Electron capture from hydrogen (n = 4) into Li²⁺ (n = 10)

An electron in ℝ³ has H = −½Δ − 3/r_A − 1/r_B in atomic units, with A and B fixed R apart. In ξ = (r_A+r_B)/R and η = (r_B−r_A)/R, the level 12nσ of LiH³⁺ has axial angular momentum m = 0, one node in ξ and 10 nodes in η, and 13oσ has one more in η (the names are those of the united atom). How close do their energies E come for 100 ≤ R ≤ 150?

Bounds are rounded outwards (lower ones down, upper ones up). Percentages and the tables' bounds on the gap come from the printed numbers.

A's n = 10 parabolic state with n₁ = 1, n₂ = 8 has E ≈ −0.04500 − 1/R − 35/R² − 3250/(3R³), and B's n = 4 state with n₂ = 2 has E ≈ −1/32 − 3/R − 18/R² + 216/R³. To order 1/R these uncertified curves meet at 2/(11/800) = 145, and with all their terms at 130. Their combinations have 8 + 2 = 10 or 11 nodes in η.

With E = −2p²/R², 2r_Ar_B(H−E) is the sum of X = −∂(ξ²−1)∂ + p²(ξ²−1) − 4Rξ on ξ > 1 and Y = −∂(1−η²)∂ + p²(1−η²) − 2Rη on |η| < 1. Both levels use X's second eigenvalue α, with Y's eleventh or twelfth β. Those never coincide, so 12nσ and 13oσ can't cross. As α + β grows with p and vanishes at a level, the level is above a trial energy exactly when α + β > 0 there. On Laguerre and Legendre series, X and Y are diagonal plus a sum of squares. Dropping the squares beyond a cut gives exact floors under α and β, and zeroing the coefficients beyond it gives ceilings.
At R = 129.52 and p = 21.587, 12nσ has α ≤ −423.407 and β ≤ 423.397, so α + β ≤ −0.01, and 13oσ has α ≥ −423.41 and β ≥ 423.43, so α + β ≥ 0.02. In Y, 466.0(1−η²) − 259.0η crests at η = −0.28 with the value 502.0, 78.6 above 12nσ's β ≈ 423.4, so the electron has to tunnel from B to A.

At 129.52, cuts at N Laguerre and L Legendre terms give:
N | L | 12nσ | 13oσ | apart by at least | time
3 | 21 | [−0.0973, −0.0554] | [−0.0809, −0.0496] | overlap | 20 ms
3 | 24 | [−0.0799, −0.0554] | [−0.0674, −0.0530] | overlap | 20 ms
4 | 27 | [−0.0569, −0.0555] | [−0.0557, −0.0550] | overlap | 20 ms
4 | 30 | [−0.05569, −0.05555] | [−0.05563, −0.05552] | overlap | 30 ms
5 | 33 | [−0.0555606, −0.0555589] | [−0.0555529, −0.0555512] | 0.000006 | 30 ms
6 | 36 | [−0.05555918, −0.05555916] | [−0.05555153, −0.05555151] | 0.00000763 | 30 ms

From 100 to 150 the two trade places. The last column has each one's probability (uncertified) of being on B's side of the crest in Y's potential.
R | 12nσ | 13oσ | gap ≤ | on B
100 | [−0.0635, −0.0634] | [−0.0607, −0.0606] | 0.0029 | 0.97, 0.06
129.3 | [−0.055600, −0.055599] | [−0.055580, −0.055579] | 2.1×10⁻⁵ | 0.96, 0.04
129.45 | [−0.0555712, −0.0555711] | [−0.0555615, −0.0555614] | 9.8×10⁻⁶ | 0.80, 0.20
129.52 | [−0.055559164, −0.055559163] | [−0.055551513, −0.055551512] | 7.66×10⁻⁶ | 0.49, 0.51
129.6 | [−0.055548, −0.055547] | [−0.055538, −0.055537] | 1.1×10⁻⁵ | 0.16, 0.84
129.7 | [−0.055536, −0.055535] | [−0.055519, −0.055518] | 1.8×10⁻⁵ | 0.05, 0.95
150 | [−0.0537, −0.0536] | [−0.0521, −0.0520] | 0.0017 | <0.01, >0.99

A table says nothing between its rows, but the product RE falls as R grows, by the virial theorem. So on a stretch [x, y] the gap is at least (y × 13oσ's floor at y − x × 12nσ's ceiling at x)/y. For instance,
on [145.6, 150], (145.6×0.054 − 150×0.0521)/150 ≥ 0.000316;
on [142.1, 145.6], (142.1×0.0543 − 145.6×0.0528)/145.6 ≥ 0.000194;
on [139.4, 142.1], (139.4×0.0545 − 142.1×0.0533)/142.1 ≥ 0.000164;
on [129.5246, 129.5324], (129.5246×0.0555584 − 129.5324×0.0555496)/129.5324 ≥ 5.45×10⁻⁶;
on [129.5169, 129.5246], (129.5169×0.0555596 − 129.5246×0.0555508)/129.5246 ≥ 5.49×10⁻⁶;
on [129.5091, 129.5169], (129.5091×0.0555608 − 129.5169×0.055552)/129.5169 ≥ 5.45×10⁻⁶;
on [100.8, 107], (100.8×0.0631 − 107×0.0591)/107 ≥ 0.000343;
on [100, 100.8], (100×0.0634 − 100.8×0.0605)/100.8 ≥ 0.00239.
68 stretches prove a gap of at least 5.00×10⁻⁶, 102 stretches (4.1 s) prove 7.00×10⁻⁶, and 169 stretches (8.7 s) prove 7.50×10⁻⁶. So the least gap is in [7.50×10⁻⁶, 7.66×10⁻⁶], which fixes it to 2.1%; its top end is 0.025% of hydrogen's n = 4 binding energy.

The slopes of the two series differ by 2/R² − 34/R³ − 3898/R⁴ = 8.92×10⁻⁵ at R = 130. With that, Landau–Zener theory (no bound) gives even odds of capture in one passage at the radial speed π(7.66×10⁻⁶)²/(2 ln 2 × 8.92×10⁻⁵) = 1.5×10⁻⁶.